The 2pσ level of an electron and the charges 3 and −2 at R = 2 bohr

An electron in ℝ³ has H = −½Δ − 3/r_A + 2/r_B in atomic units, with A and B fixed 2 apart. In ξ = (r_A+r_B)/2 and η = (r_B−r_A)/2, 2pσ has axial angular momentum m = 0, no node in ξ and one node in η. We enclose the 2pσ eigenvalue E.

Bounds are rounded outwards (lower ones down, upper ones up). Gaps and percentages come from the printed numbers, unless stated otherwise.

At R = 0 the level is the 2p state of charge 1, at −1/8. At large R, 2pσ becomes A's n = 2 parabolic state with n₁ = 0, n₂ = 1, at −9/8.

With E = −(1/2)p², 2r_Ar_B(H−E) splits into
X = −∂(ξ²−1)∂ + p²(ξ²−1) − 2ξ on ξ > 1 and Y = −∂(1−η²)∂ + p²(1−η²) − 10η on |η| < 1.
Let α be X's lowest eigenvalue, and β Y's second. Both grow with p, and they cancel at the p of 2pσ. So any p and λ with α ≥ λ ≥ −β prove E ≥ −(1/2)p², and the reverse inequalities prove the reverse.

For a lower bound take p = 0.555 and λ = −1.93, and put ν = 2/2p = 200/111 and x = 1.11(ξ−1). Expand in Laguerre functions, f = e^(−x/2) Σ cₖLₖ(x). X is the diagonal 2.22(k+1/2) − ν(ν−1) − 2, plus D†D with D = x d/dx + x/2 − 89/111. D†D is a sum of squares that link neighbouring k. Dropping the squares that reach k ≥ 2 can only lower X + 1.93. It leaves a diagonal tail ≥ 4.03 and this form, exact in the proof and rounded here:
−0.4047c₀² + 1.815c₁² + (0.8018c₀ + c₁)².
Gaussian elimination, here and below on the exact form, gives the pivots 0.238 (c₀), 0.116 (c₁). Each negative one counts an eigenvalue under λ, and with no negative pivot, α ≥ −1.93.

On series Σ (2l+1)uₗPₗ(η) of Legendre polynomials, Y − 1.93 has the form Σ [(2l+1)(l²+l−11.93)uₗ² + 10(l+1)(uₗ−uₗ₊₁)² + 0.308025(l+1)(l+2)(uₗ−uₗ₊₂)²/(2l+3)]. Dropping the squares that reach l ≥ 7 leaves a tail ≥ 44.07 and this symmetric 7×7 band matrix:
l | diagonal | to l+1 | to l+2 | pivot
0 | −1.725 | −10 | −0.2054 | −1.72
1 | 0.5796 | −20 | −0.3696 | 58.6
2 | 21.08 | −30 | −0.5280 | 15.1
3 | 71.54 | −40 | −0.6845 | 11.3
4 | 164.0 | −50 | −0.8401 | 15.3
5 | 309.5 | −60 | – | 129
6 | 451.8 | – | – | 421
With one negative pivot, β ≥ 1.93 and E ≥ −(1/2)(0.555)² ≥ −0.1541.

For an upper bound keep every square, but set the coefficients with k ≥ 2 or l ≥ 7 to zero, which can only raise α and β. At p = 0.55, λ = −1.95 and ν = 20/11, X + 1.95 gives
−0.4376c₀² + 1.762c₁² + (0.8182c₀ + c₁)² + (−0.1818c₁)²,
which is about −0.027 at (c₀, c₁) = (3, −1), so α < −1.95. Y − 1.95 gives Σ [(2l+1)(l²+l−11.95)uₗ² + 10(l+1)(uₗ−uₗ₊₁)² + 0.3025(l+1)(l+2)(uₗ−uₗ₊₂)²/(2l+3)]:
l | diagonal | to l+1 | to l+2 | pivot
0 | −1.748 | −10 | −0.2017 | −1.75
1 | 0.513 | −20 | −0.363 | 57.7
2 | 20.97 | −30 | −0.5186 | 14.8
3 | 71.39 | −40 | −0.6722 | 10.3
4 | 163.8 | −50 | −0.825 | −0.633
5 | 310.2 | −60 | – | 4694
6 | 522.6 | – | – | 524
With 2 negative pivots, β < 1.95 and E < −0.1512.

Keeping N Laguerre and L Legendre terms, and tuning p, gives these bounds on E. The spreads are the distances between the two bounds on α, and on β, at the true p.
N | L | α spread | β spread | lower | upper | gap/(−E) | time
0 | 0 | – | – | −12.1 | none | – | 6 ms
2 | 3 | 0.003 | 3 | −0.362 | −0.093 | 176% | 8 ms
2 | 5 | 0.003 | 0.1 | −0.1601 | −0.1517 | 5.5% | 8 ms
2 | 7 | 0.003 | 0.0001 | −0.15279 | −0.15259 | 0.13% | 9 ms
3 | 7 | 0.0002 | 0.0001 | −0.152692 | −0.152671 | 0.014% | 7 ms
4 | 9 | 3×10⁻⁵ | 1×10⁻⁸ | −0.1526789 | −0.1526769 | 0.0013% | 8 ms
5 | 9 | 6×10⁻⁶ | 1×10⁻⁸ | −0.15267807 | −0.15267768 | 0.00026% | 7 ms
6 | 9 | 1×10⁻⁶ | 1×10⁻⁸ | −0.152677916 | −0.152677825 | 6.0×10⁻⁵% | 7 ms
8 | 9 | 1×10⁻⁷ | 1×10⁻⁸ | −0.1526778739 | −0.1526778654 | 5.6×10⁻⁶% | 7 ms
The first row, with no squares, solves 2p + 1/p − 1/p² = 10. With long cuts but one whole group of squares omitted, the bound is −4.71 without 10(1−η) (2985% too low), −0.176 without D†D (15% too low) and −0.170 without p²(1−η²) (11% too low).

Uncertified, the eigenfunctions of X and Y for 2pσ have ⟨ξ⟩ = 2.514, ⟨ξ²⟩ = 8.046, ⟨η⟩ = 0.314 and ⟨η²⟩ = 0.297. So ⟨1/r_A⟩ = (2.514 + 0.314)/(8.046 − 0.297) = 0.365, ⟨1/r_B⟩ = (2.514 − 0.314)/(8.046 − 0.297) = 0.284. Their unrounded values give ⟨−½Δ⟩ = 0.374 and, by the virial theorem, dE/dR = −0.11.

Changing the number of ξ nodes from 0, cuts that reach a gap of 0.01% before rounding give:
level | ξ, η nodes | p | N | L | E
2pσ | 0, 1 | 0.55 | 4 | 7 | [−0.15269, −0.15267]
3pσ | 1, 1 | 0.36 | 5 | 7 | [−0.063731, −0.063726]
4pσ | 2, 1 | 0.26 | 10 | 7 | [−0.034659, −0.034657]
5pσ | 3, 1 | 0.21 | 22 | 7 | [−0.021729, −0.021728]
6pσ | 4, 1 | 0.17 | 41 | 7 | [−0.014882, −0.014881]
Written as −1/(2(n−δ)²), their midpoints have the quantum defects δ ≈ 0.190, 0.199, 0.202, 0.203 and 0.204.